Bounds on the ionic character of the bond made from orbitals 2 and 3: one C–C σ bond and one C–H σ bond of crotonaldehyde

Crotonaldehyde (C₄H₆O, SMILES C/C=C/C=O, with its heavy atoms numbered from the left). Bond lengths in Å: C1–C2 1.48; C1–H6 1.09. We keep 4 electrons in 4 localized RHF/6-31G orbitals, and freeze the other 34. Filled in the mean field: 1 = σ(C1–C2), 2 = σ(C1–H6). Empty: 3 = σ*(C1–H6), 4 = σ*(C1–C2).
H = Σ h_pq E_pq + ½ Σ (pq|rs) (E_pq E_rs − δ_qr E_ps), where E_pq = a†_p↑ a_q↑ + a†_p↓ a_q↓. It is defined by these rounded integrals, in millihartree, with h_pq = h_qp and (pq|rs) = (qp|rs) = (rs|pq). Any others are small, and are set to zero.
h11 = −2277, h22 = −2150, h33 = −1290, h44 = −1306, h12 = −146, h13 = −51, h14 = −151, h23 = −166, h24 = −62, h34 = −31
(11|11) = 701, (11|22) = 407, (11|33) = 411, (11|44) = 641, (22|22) = 674, (22|33) = 628, (22|44) = 422, (33|33) = 633, (33|44) = 427, (44|44) = 636
(12|12) = 18, (13|13) = 18, (14|14) = 153, (23|23) = 157, (24|24) = 21, (34|34) = 22
(11|12) = 14, (11|13) = 6, (11|14) = −13, (11|23) = 94, (11|24) = 31, (11|34) = 7, (22|12) = 24, (22|13) = 25, (22|14) = 90, (22|23) = −6, (22|24) = 10, (22|34) = 13, (33|12) = 16, (33|13) = 18, (33|14) = 96, (33|23) = −16, (33|24) = 5, (33|34) = 6, (44|12) = 9, (44|13) = 4, (44|14) = −4, (44|23) = 102, (44|24) = 23, (44|34) = 1
(12|13) = 16, (12|14) = 9, (12|23) = 5, (12|24) = 16, (12|34) = 16, (13|14) = 3, (13|23) = −3, (13|24) = 14, (13|34) = 18, (14|23) = 40, (14|24) = −5, (14|34) = −3, (23|24) = 5, (23|34) = −6, (24|34) = 18

Let A = ¼(E_23 + E_32)², which lies between 0 and 1. Its mean ⟨A⟩ in the state of the lowest singlet level is the ionic character of the bond made from orbitals 2 and 3, taking their sum and difference as its two ends. The aim is to bound it from both sides. The exact low levels and their states were computed first, by diagonalization. No proof relies on them, but they were used to pose the problem, and help to choose where to start and which bounds to try or keep. A ket such as |2u0d⟩ is the normalized, spin-adapted configuration with those occupations n1, n2, …, where u and d are single electrons that raise and lower the running spin by ½ (Condon–Shortley phases, creators in orbital order). Numbers are shown rounded, so 0.00 need not be exactly zero, and bounds are rounded outwards. Any number whose inputs aren't all shown comes from unrounded values, and a list of the lowest or largest may stop within a tie.

Setting up
E₁ ≤ E₂ ≤ … are the levels of H on the 20 singlet configurations of 4 electrons.
Measure energies from ⟨2200|H|2200⟩ = 2h11 + 2h22 + (11|11) + (22|22) + 4(11|22) − 2(12|12) = −2·2277 − 2·2150 + 701 + 674 + 4·407 − 2·18 = −5887. The mean field of |2200⟩, F_pq = h_pq + Σ_r n_r [(pq|rr) − ½(pr|rq)], has F11 = −780, F22 = −680, F33 = 613, F44 = 646 and F12 = −108, with the rest at most 1 in size.
The lowest diagonal energies:
  |2200⟩ at 0
  ⟨2u0d|H|2u0d⟩ = F44 − F22 − (22|44) + 2(24|24) = 646 + 680 − 422 + 2·21 = 946 (σ(C1–H6) → σ*(C1–C2))
  ⟨2ud0|H|2ud0⟩ = F33 − F22 − (22|33) + 2(23|23) = 613 + 680 − 628 + 2·157 = 979 (σ(C1–H6) → σ*(C1–H6))
  ⟨u2d0|H|u2d0⟩ = F33 − F11 − (11|33) + 2(13|13) = 613 + 780 − 411 + 2·18 = 1018 (σ(C1–C2) → σ*(C1–H6))
  |u20d⟩ at 1091

A lower bound on E₂
Bounds on E₂, E₃, E₄ and E₅ were sought with 310 choices of the squares to drop, and the one below was picked for a wide gap, favouring fewer states to follow. Another on E₂ reached β = 448 (computed), but the simpler proof is kept. For any occupations ν, put ρ_pp = n_p − ν_p and, for p < q, ρ_pq = E_pq + E_qp. With a and b running over these pairs, H = c + Σ u_a ρ_a + W, where W = ½ Σ (a|b) ρ_a ρ_b and u_pq = h_pq + Σ_r [ν_r (pq|rr) − ½(pr|rq)]. Any part of W with a positive definite matrix is a sum of squares and can be dropped, as in Onsager's argument.
Take ν from |2200⟩, so that u_pq = F_pq + ½ Σ_r (ν_r − 1)(pr|rq):
  u11 = −780 + ½(701 + 18 − 18 − 153) = −506
  u22 = −680 + ½(18 + 674 − 157 − 21) = −423
  u33 = 613 + ½(18 + 157 − 633 − 22) = 373
  u44 = 646 + ½(153 + 21 − 22 − 636) = 404
  u12 = −108 + ½(14 + 24 + 3 + 5) = −85
  u13 = −2, u14 = −5.5, u23 = 4, u24 = 2, u34 = 1.5
There W has the mean ½ Σ (pq|pq)⟨ρ_pq²⟩ = 18 + 153 + 157 + 21 = 349, so c = −349. The matrix (a|b) is positive definite, by an exact check, so W ≥ 0. That leaves the one-electron operator 1509 + Σ u_pq E_pq. Rotating the orbitals to diagonalize u turns its diagonal into −559.1, −370.0, 373.0 and 404.1. The lowest fillings in this sector:
  2200, one singlet: 1509 − 2·559.1 − 2·369.96 = −349.1
  2110, one singlet: −349.1 + 369.96 + 372.95 = 393.8
  2101, one singlet: −349.14 + 369.96 + 404.1 = 424.9
So E₁ ≥ −350 and E₂ ≥ 393.

A trial state for E₁
Let ψ be the normalized lowest state in a trial space of selected configurations, with the mean μ (an upper bound), the residual r = (H − μ)ψ and the variance σ² = |r|². Select |2200⟩. Then μ = 0.0 and σ² = 53900. If the first level is E and the second is at least β > μ, then ⟨(H − E)(H − β)⟩ ≥ 0 gives Temple's bound E ≥ μ − σ²/(β − μ), whose last term is the loss. With β = 393, E₁ ≥ 0.0 − 53900/393 = −138. Adding a configuration f, with residual r and Δ = H_ff − μ, should lower μ by the second-order gain √(Δ²/4 + r²) − Δ/2 ≈ r²/Δ. Each addition cancels its share of σ², but brings new residuals.
Candidates to add:
  |2020⟩ (σ(C1–H6)² → σ*(C1–H6)²): r = 157, Δ = 1695, gain 14, share 46%
  |udud⟩: r = −54, Δ = 1665.5, gain 1.7, share 5%
  |0202⟩ (σ(C1–C2)² → σ*(C1–C2)²): r = 153, Δ = 1931, gain 12, share 43%
Add |2020⟩, the best one of these for the window. Then μ = −14.4 and σ² = 28800. So E₁ ≥ −14.4 − 28760/407 = −86. Instead, |udud⟩ gives μ = −1.7, σ² = 50100, E₁ ≥ −129; |0202⟩ gives μ = −12.0, σ² = 30100, E₁ ≥ −87.

Bounds on ⟨A⟩, round 1
Here ψ = 1.00|2200⟩ − 0.09|2020⟩. In ψ, A has the mean a = 0.500·0.996² − 2·0.500·0.996·0.0915 + 0.500·0.091² = 0.409 and the spread ΔA = 0.492. If ψ makes the angle θ with the true state Ψ, then μ − E ≥ (β − E) sin²θ (Eckart), and with Temple's bound on E this gives tan θ ≤ σ/(β − μ). Here tan θ ≤ τ = 169.6/407.4 = 0.416. For an operator between 0 and 1, the arcsine of the root of its mean can differ between two states by at most their angle.
From A's range alone, ⟨A⟩ is within sin²(0.694 ± 0.394), so in [0.08, 0.79].
Splitting Ψ along and across ψ gives ⟨A⟩ − a as a cross term of size at most ΔA sin 2θ, plus sin²θ times a mean of A − a.
From its spread, ⟨A⟩ is between 0.409 − 0.492·0.710 − 0.409·0.148 and 0.409 + 0.492·0.710 + 0.591·0.148, so in [−0.01, 0.85].
If Ψ ∝ ψ + χ with χ ⊥ ψ, then |χ| ≤ τ and ⟨A⟩ − a = (2⟨χ|A|ψ⟩ + ⟨χ|A − a|χ⟩)/(1 + |χ|²), whose cross term the response φ makes second order. Solve (H − μ)φ = (A − a)ψ in the trial space, with φ ⊥ ψ, and let s = (A − a)ψ − (H − μ)φ be what's left outside. Then ⟨φ|H − E|Ψ⟩ = 0 gives ⟨χ|A|ψ⟩ = χ·s − (μ − E) χ·φ. Here φ = 0.00028|2020⟩ + 0.000026|2200⟩, with |φ| = 0.000285, leaves s = −0.043|0022⟩ + 0.039|ud20⟩ − 0.021|uudd⟩ + …, with |s| = 0.0634. The cross term is at most 2·0.4163·(0.06344 + 70.6·0.000285) = 0.0696, and τ² = 0.173. From the response, ⟨A⟩ is between 0.409 − 0.0696 − 0.409·0.173 and 0.409 + 0.0696 + 0.591·0.173, so in [0.268, 0.581].
If H + λA ≥ L and E ≤ U, then λ⟨A⟩ ≥ L − U. As the lowest level of H + λA is about E + λ⟨A⟩ − κλ², bounds with a window w lose about w/|λ| + κ|λ|, which is least at λ² = w/κ. Second order suggests κ ≈ φ·Aψ + Σ s²/Δ = 0.00014. For a window of 71, that suggests |λ| ≈ 710 and an error of 0.20. Scan Temple's bound for H + λA over 17 values of |λ| from 0.5 to 1000, in the same trial space, with β moved by the least value of λA. For each sign, the rows have the best λ, perhaps a neighbour of it, and the one nearest the estimate:
  λ = 500: μ = 157.3, σ² = 28670, β = 393, L = 35.6, so ⟨A⟩ ≥ (35.6 + 14.4)/500 = 0.10
  λ = 1000: μ = 275.2, σ² = 29120, β = 393, L = 28, so ⟨A⟩ ≥ (28 + 14.4)/1000 = 0.04
  λ = −300: μ = −150.0, σ² = 29230, β = 93, L = −270.3, so ⟨A⟩ ≤ (−14.4 + 270.3)/300 = 0.86
  λ = −500: μ = −255.1, σ² = 29700, β = −107, L = −455.7, so ⟨A⟩ ≤ (−14.4 + 455.7)/500 = 0.89
Together, ⟨A⟩ ≥ 0.268 from the response, and ⟨A⟩ ≤ 0.581 from the response.

Improving the trial state for E₁
Candidates to add:
  |uudd⟩: r = 0.996·45 − 0.091·69 = 38.5, Δ = 1949, gain 0.76, share 5%
  |udud⟩ (σ(C1–C2) σ(C1–H6) → σ*(C1–H6) σ*(C1–C2)): r = −0.996·54 + 0.091·8 = −53, Δ = 1680, gain 1.7, share 10%
  |0202⟩: r = 0.996·153 = 152.4, Δ = 1945, gain 12, share 81%
Add |0202⟩, the best one of these for the window. Then μ = −26.3 and σ² = 5740. So E₁ ≥ −26.28 − 5742/419 = −40.0. Instead, |uudd⟩ gives μ = −15.2, σ² = 26440, E₁ ≥ −80.0; |udud⟩ gives μ = −16.1, σ² = 25330, E₁ ≥ −78.1.

Bounds on ⟨A⟩, round 2
In ψ, A has the mean a = 0.500·0.993² − 2·0.500·0.993·0.091 + 0.500·0.091² + 0.500·0.078² = 0.410 and the spread ΔA = 0.492. Here tan θ ≤ τ = 75.78/419.3 = 0.1807.
From A's range alone, ⟨A⟩ is within sin²(0.695 ± 0.1788), so in [0.243, 0.588].
From its spread, ⟨A⟩ is between 0.410 − 0.492·0.350 − 0.410·0.0316 and 0.410 + 0.492·0.350 + 0.590·0.0316, so in [0.224, 0.601].
Here φ = 0.00028|2020⟩ + 0.000025|2200⟩ − 0.0000055|0202⟩, with |φ| = 0.000283, leaves s = −0.081|0022⟩ + 0.038|ud20⟩ − 0.020|uudd⟩ + …, with |s| = 0.0928. The cross term is at most 2·0.1807·(0.09285 + 13.7·0.000283) = 0.0350, and τ² = 0.0327. From the response, ⟨A⟩ is between 0.410 − 0.0350 − 0.410·0.0327 and 0.410 + 0.0350 + 0.590·0.0327, so in [0.361, 0.465].
Second order suggests κ ≈ φ·Aψ + Σ s²/Δ = 0.00014. For a window of 13.7, that suggests |λ| ≈ 310 and an error of 0.088. Scan Temple's bound for H + λA over 17 values of |λ| from 0.5 to 1000, in the same trial space, with β moved by the least value of λA. For each sign, the rows have the best λ, perhaps a neighbour of it, and the one nearest the estimate:
  λ = 200: μ = 50.3, σ² = 6740, β = 393, L = 30.6, so ⟨A⟩ ≥ (30.6 + 26.2)/200 = 0.284
  λ = 300: μ = 84.7, σ² = 7430, β = 393, L = 60.6, so ⟨A⟩ ≥ (60.6 + 26.2)/300 = 0.289
  λ = −300: μ = −162.08, σ² = 5438, β = 93, L = −183.4, so ⟨A⟩ ≤ (−26.2 + 183.4)/300 = 0.524
  λ = −500: μ = −267.07, σ² = 6100, β = −107, L = −305.2, so ⟨A⟩ ≤ (−26.2 + 305.2)/500 = 0.558
Together, ⟨A⟩ ≥ 0.361 from the response, and ⟨A⟩ ≤ 0.465 from the response.

Improving the trial state for E₁
The largest |r| are 52 on |udud⟩, 33 on |uudd⟩ and 26 on |0022⟩. Totals above each cut:
  above 30: two configurations, gain 2.2, share 67%
  above 20: three configurations, gain 2.4, share 78%
  above 10: seven configurations, gain 2.9, share 98%
  above 5: nine configurations, gain 2.9, share 99.6%
Add all above 10, which takes the trial space from three to 10 configurations. Then μ = −29.029 and σ² = 52.6. So E₁ ≥ −29.0289 − 52.6/422 = −29.154.

Bounds on ⟨A⟩, round 3
In ψ, A has the mean a = 0.500·0.992² − 2·0.500·0.992·0.091 + 0.500·0.091² + 0.500·0.078² + … = 0.40930 and the spread ΔA = 0.492. Here tan θ ≤ τ = 7.25/422 = 0.0172.
From A's range alone, ⟨A⟩ is within sin²(0.6942 ± 0.0172), so in [0.3924, 0.4263].
From its spread, ⟨A⟩ is between 0.4093 − 0.492·0.0344 − 0.409·0.000295 and 0.4093 + 0.492·0.0344 + 0.591·0.000295, so in [0.3922, 0.4264].
Here φ = 0.00029|2020⟩ + 0.000026|2200⟩ − 0.000022|0022⟩ + 0.000022|ud20⟩ + …, with |φ| = 0.000289, leaves s = −0.0069|0u2d⟩ + 0.0049|20ud⟩ + 0.0039|2ud0⟩ + …, with |s| = 0.0105. The cross term is at most 2·0.01718·(0.01047 + 0.125·0.000289) = 0.000361, and τ² = 0.000295. From the response, ⟨A⟩ is between 0.40930 − 0.000361 − 0.409·0.000295 and 0.40930 + 0.000361 + 0.591·0.000295, so in [0.40881, 0.40984].
Together, ⟨A⟩ ≥ 0.40881 from the response, and ⟨A⟩ ≤ 0.40984 from the response.

Result
So ⟨A⟩ lies in [0.40881, 0.40984]. Diagonalization gives ⟨A⟩ = 0.409229 and tan θ = 0.0043 (computed).

A second case: one C–C π bond and one C–C σ bond of crotonaldehyde with its C1–C2 bond stretched to 2.10 Å

Crotonaldehyde (C₄H₆O, SMILES C/C=C/C=O, with its heavy atoms numbered from the left), with its C1–C2 bond stretched from 1.48 to 2.10 Å. Bond lengths in Å: C2–C3 1.33. We keep 4 electrons in 4 localized RHF/6-31G orbitals, and freeze the other 34. Filled in the mean field: 1 = π(C2–C3), 2 = σ(C1–C2). Empty: 3 = σ*(C1–C2), 4 = π*(C2–C3).
Now H has these integrals:
h11 = −1465, h22 = −1622, h33 = −1233, h44 = −1235, h14 = −140, h23 = 192
(11|11) = 437, (11|22) = 311, (11|33) = 306, (11|44) = 453, (22|22) = 520, (22|33) = 508, (22|44) = 355, (33|33) = 540, (33|44) = 352, (44|44) = 501
(12|12) = 12, (13|13) = 9, (14|14) = 134, (23|23) = 158, (24|24) = 20, (34|34) = 17
(11|14) = −17, (11|23) = −87, (22|14) = 86, (22|23) = −27, (33|14) = 85, (33|23) = 4, (44|14) = 14, (44|23) = −111
(12|13) = −10, (12|24) = 15, (12|34) = −13, (13|24) = −12, (13|34) = 11, (14|23) = −41, (24|34) = −17

Let A = ¼(E_23 + E_32)², which lies between 0 and 1. Its mean ⟨A⟩ in the state of the lowest singlet level of one symmetry is the ionic character of the bond made from orbitals 2 and 3, taking their sum and difference as its two ends. The aim is to bound it from both sides. Again the exact levels and states were used to pose the problem, and help to choose the symmetry, where to start, which bounds to try or keep and when to stop.

Setting up
Every term of H conserves the parity of n2 + n3. E₁ ≤ E₂ ≤ … are the levels of H on the 12 singlet configurations of 4 electrons with n2 + n3 even.
Measure energies from ⟨2200|H|2200⟩ = 2h11 + 2h22 + (11|11) + (22|22) + 4(11|22) − 2(12|12) = −2·1465 − 2·1622 + 437 + 520 + 4·311 − 2·12 = −3997. The mean field of |2200⟩ has F11 = −418, F22 = −492, F33 = 228 and F44 = 227, with the rest at most 1 in size.
The lowest diagonal energies:
  |2200⟩ at 0
  ⟨u20d|H|u20d⟩ = F44 − F11 − (11|44) + 2(14|14) = 227 + 418 − 453 + 2·134 = 460 (π → π*)
  ⟨2ud0|H|2ud0⟩ = F33 − F22 − (22|33) + 2(23|23) = 228 + 492 − 508 + 2·158 = 528 (σ → σ*)
  |udud⟩ at 595.5

A lower bound on E₂
Bounds on E₂, E₃, E₄ and E₅ were sought with four model spaces from a greedy search, and the one below was picked for a wide gap, favouring fewer states to follow. Gershgorin's theorem, with positive weights w, comes from a square (w_g c_f ± w_f c_g)² in the amplitudes of each two coupled configurations. Outside a chosen model space, it puts H above the diagonal matrix G_f = H_ff − R_f/w_f, with R_f = Σ |H_fg| w_g over the others outside. If the model space has m configurations, then by min-max level m + 1 is at least the lowest row G_f.
Take |2200⟩ as the model space. Equal weights give:
  |u20d⟩: 460 − (158 to |u02d⟩ + 70 to |0ud2⟩ + 69 to |2ud0⟩ + 121.4 to 5 others) = 41.6
  |2ud0⟩: 528 − (134 to |0ud2⟩ + 70 to |u02d⟩ + 69 to |u20d⟩ + 91 to 5 others) = 164
The other nine rows are at least 189. So E₂ ≥ 41. No weights can lift every row above a configuration's second-order energy, the lowest root of t = H_ff − Σ H_fg²/(H_gg − t), since each neighbour g needs w_g ≥ |H_fg| w_f/(H_gg − t). The lowest root, for |u20d⟩, is t = 460 − 69²/(528 − t) − 158²/(1248 − t) − 44²/(684 − t) − … = 382. The true limit for weights is 323 (computed), the lowest level outside the model space if every coupling is made negative. To reach a target t, start at w = 1 and keep raising each weight to the first whole number above R_f/(H_ff − t).
Take the target t = 300, which bisection finds to be the highest multiple of 20 that weights of up to 40 reach. Three rows fall short, needing 418/160 = 2.6 for |u20d⟩, 364/228 = 1.6 for |2ud0⟩ and 406/295.5 = 1.4 for |udud⟩. The weights settle at 7 for |u20d⟩; 5 for |2ud0⟩; 4 for |udud⟩; 3 for |0202⟩ and |uudd⟩; 2 for |2020⟩, |0ud2⟩, |u02d⟩ and |0022⟩; 1 elsewhere. For example:
  |u20d⟩: 460 − (69·5 to |2ud0⟩ + 158·2 to |u02d⟩ + 452 to 6 others)/7 = 301
  |2ud0⟩: 528 − (69·7 to |u20d⟩ + 134·2 to |0ud2⟩ + 294 to 6 others)/5 = 319
So E₂ ≥ 300.

A trial state for E₁
Select |2200⟩. Then μ = 0.0 and σ² = 48700. With β = 300, E₁ ≥ 0.0 − 48700/300 = −163.
Candidates to add:
  |2020⟩ (σ² → σ*²): r = 158, Δ = 784, gain 31, share 51%
  |udud⟩: r = 53, Δ = 595.5, gain 4.7, share 6%
  |0202⟩ (π² → π*²): r = 134, Δ = 684, gain 25, share 37%
Add |2020⟩, the best one of these for the window. Then μ = −30.6 and σ² = 22000. So E₁ ≥ −30.6 − 22020/331 = −98. Instead, |udud⟩ gives μ = −4.7, σ² = 43300, E₁ ≥ −147; |0202⟩ gives μ = −25.3, σ² = 29200, E₁ ≥ −116.

Bounds on ⟨A⟩, round 1
Here ψ = 0.98|2200⟩ − 0.19|2020⟩. In ψ, A has the mean a = 0.500·0.982² − 2·0.500·0.982·0.1904 + 0.500·0.19² = 0.313 and the spread ΔA = 0.464. Here tan θ ≤ τ = 148.4/330.6 = 0.449.
From A's range alone, ⟨A⟩ is within sin²(0.594 ± 0.422), so in [0.02, 0.73].
From its spread, ⟨A⟩ is between 0.313 − 0.464·0.747 − 0.313·0.168 and 0.313 + 0.464·0.747 + 0.687·0.168, so in [−0.09, 0.78].
Here φ = 0.00054|2020⟩ + 0.00010|2200⟩, with |φ| = 0.000549, leaves s = −0.072|0022⟩ + 0.043|uudd⟩ − 0.025|2ud0⟩ + …, with |s| = 0.0909. The cross term is at most 2·0.4488·(0.0909 + 66.6·0.000549) = 0.114, and τ² = 0.201. From the response, ⟨A⟩ is between 0.313 − 0.114 − 0.313·0.201 and 0.313 + 0.114 + 0.687·0.201, so in [0.13, 0.57].
Second order suggests κ ≈ φ·Aψ + Σ s²/Δ = 0.000262. For a window of 66.6, that suggests |λ| ≈ 500 and an error of 0.26. Scan Temple's bound for H + λA over 17 values of |λ| from 0.5 to 1000, in the same trial space, with β moved by the least value of λA. For each sign, the rows have the best λ, perhaps a neighbour of it, and the one nearest the estimate:
  λ = 500: μ = 76.2, σ² = 20550, β = 300, L = −15.7, so ⟨A⟩ ≥ (−15.7 + 30.6)/500 = 0.02
  λ = 1000: μ = 126.1, σ² = 20060, β = 300, L = 10.7, so ⟨A⟩ ≥ (10.7 + 30.6)/1000 = 0.04
  λ = −300: μ = −150.1, σ² = 23672, β = 0, L = −307.9, so ⟨A⟩ ≤ (−30.6 + 307.9)/300 = 0.93
  λ = −500: μ = −260.65, σ² = 24910, β = −200, L = −671.4, so ⟨A⟩ ≤ (−30.6 + 671.4)/500 = 1.29
Together, ⟨A⟩ ≥ 0.13 from the response, and ⟨A⟩ ≤ 0.57 from the response.

Improving the trial state for E₁
Candidates to add:
  |uudd⟩: r = −0.982·50.2 + 0.19·71 = −35.8, Δ = 889, gain 1.4, share 6%
  |udud⟩ (π σ → σ* π*): r = 0.982·53 − 0.19·15 = 49, Δ = 626, gain 3.8, share 11%
  |0202⟩: r = 0.9817·134 = 131.55, Δ = 715, gain 23, share 79%
  |0022⟩: r = −0.19·134 = −25.5, Δ = 1507, gain 0.43, share 3%
Add |0202⟩ and |0022⟩, the best two of these for the window. Then μ = −55.9 and σ² = 3260. So E₁ ≥ −55.95 − 3260/356 = −65.2. Choosing by gain gives μ = −57.3, σ² = 3620, E₁ ≥ −67.5.

Bounds on ⟨A⟩, round 2
In ψ, A has the mean a = 0.500·0.965² − 2·0.500·0.965·0.19 + 0.500·0.19² + 0.500·0.18² + … = 0.313 and the spread ΔA = 0.464. Here tan θ ≤ τ = 57.1/356 = 0.160.
From A's range alone, ⟨A⟩ is within sin²(0.594 ± 0.159), so in [0.177, 0.468].
From its spread, ⟨A⟩ is between 0.3131 − 0.464·0.313 − 0.313·0.0251 and 0.3131 + 0.464·0.313 + 0.687·0.0251, so in [0.160, 0.476].
Here φ = 0.00053|2020⟩ + 0.00010|2200⟩ − 0.000099|0022⟩ − 0.000020|0202⟩, with |φ| = 0.000548, leaves s = 0.036|uudd⟩ − 0.024|2ud0⟩ − 0.0099|2002⟩ + …, with |s| = 0.0458. The cross term is at most 2·0.1604·(0.0458 + 9.16·0.000548) = 0.0163, and τ² = 0.0257. From the response, ⟨A⟩ is between 0.3131 − 0.0163 − 0.313·0.0257 and 0.3131 + 0.0163 + 0.687·0.0257, so in [0.288, 0.348].
Second order suggests κ ≈ φ·Aψ + Σ s²/Δ = 0.000257. For a window of 9.2, that suggests |λ| ≈ 190 and an error of 0.097. Scan Temple's bound for H + λA over 17 values of |λ| from 0.5 to 1000, in the same trial space, with β moved by the least value of λA. For each sign, the rows have the best λ, perhaps a neighbour of it, and the one nearest the estimate:
  λ = 200: μ = −2.6, σ² = 2840, β = 300, L = −12, so ⟨A⟩ ≥ (−12 + 55.9)/200 = 0.219
  λ = 300: μ = 18.2, σ² = 2690, β = 300, L = 8.6, so ⟨A⟩ ≥ (8.6 + 55.9)/300 = 0.215
  λ = −150: μ = −109.0, σ² = 3690, β = 150, L = −123.3, so ⟨A⟩ ≤ (−55.9 + 123.3)/150 = 0.450
  λ = −200: μ = −129.6, σ² = 3850, β = 100, L = −146.4, so ⟨A⟩ ≤ (−55.9 + 146.4)/200 = 0.453
Together, ⟨A⟩ ≥ 0.288 from the response, and ⟨A⟩ ≤ 0.348 from the response.

Improving the trial state for E₁
The largest |r| are 47 on |udud⟩, 24 on |uudd⟩ and 14 on |2002⟩. Add all above 20, which takes the trial space from four to six configurations. Then μ = −59.47 and σ² = 557. So E₁ ≥ −59.47 − 557/359 = −61.03.

Bounds on ⟨A⟩, round 3
In ψ, A has the mean a = 0.500·0.963² − 2·0.500·0.963·0.18 + 0.500·0.18² + 0.500·0.18² + … = 0.3152 and the spread ΔA = 0.465. Here tan θ ≤ τ = 23.6/359.5 = 0.0656.
From A's range alone, ⟨A⟩ is within sin²(0.596 ± 0.0655), so in [0.256, 0.378].
From its spread, ⟨A⟩ is between 0.3152 − 0.465·0.1307 − 0.315·0.00429 and 0.3152 + 0.465·0.1307 + 0.685·0.00429, so in [0.253, 0.379].
Here φ = 0.00053|2020⟩ + 0.00010|2200⟩ − 0.000097|0022⟩ + 0.000082|uudd⟩ + …, with |φ| = 0.000558, leaves s = −0.025|2ud0⟩ − 0.012|2002⟩ − 0.0067|0220⟩ + …, with |s| = 0.0285. The cross term is at most 2·0.06564·(0.02855 + 1.55·0.000558) = 0.00386, and τ² = 0.00431. From the response, ⟨A⟩ is between 0.3152 − 0.00386 − 0.315·0.00431 and 0.3152 + 0.00386 + 0.685·0.00431, so in [0.3099, 0.3221].
Together, ⟨A⟩ ≥ 0.3099 from the response, and ⟨A⟩ ≤ 0.3221 from the response.

Result
So ⟨A⟩ lies in [0.3099, 0.3221]. Diagonalization gives ⟨A⟩ = 0.31511 and tan θ = 0.031 (computed).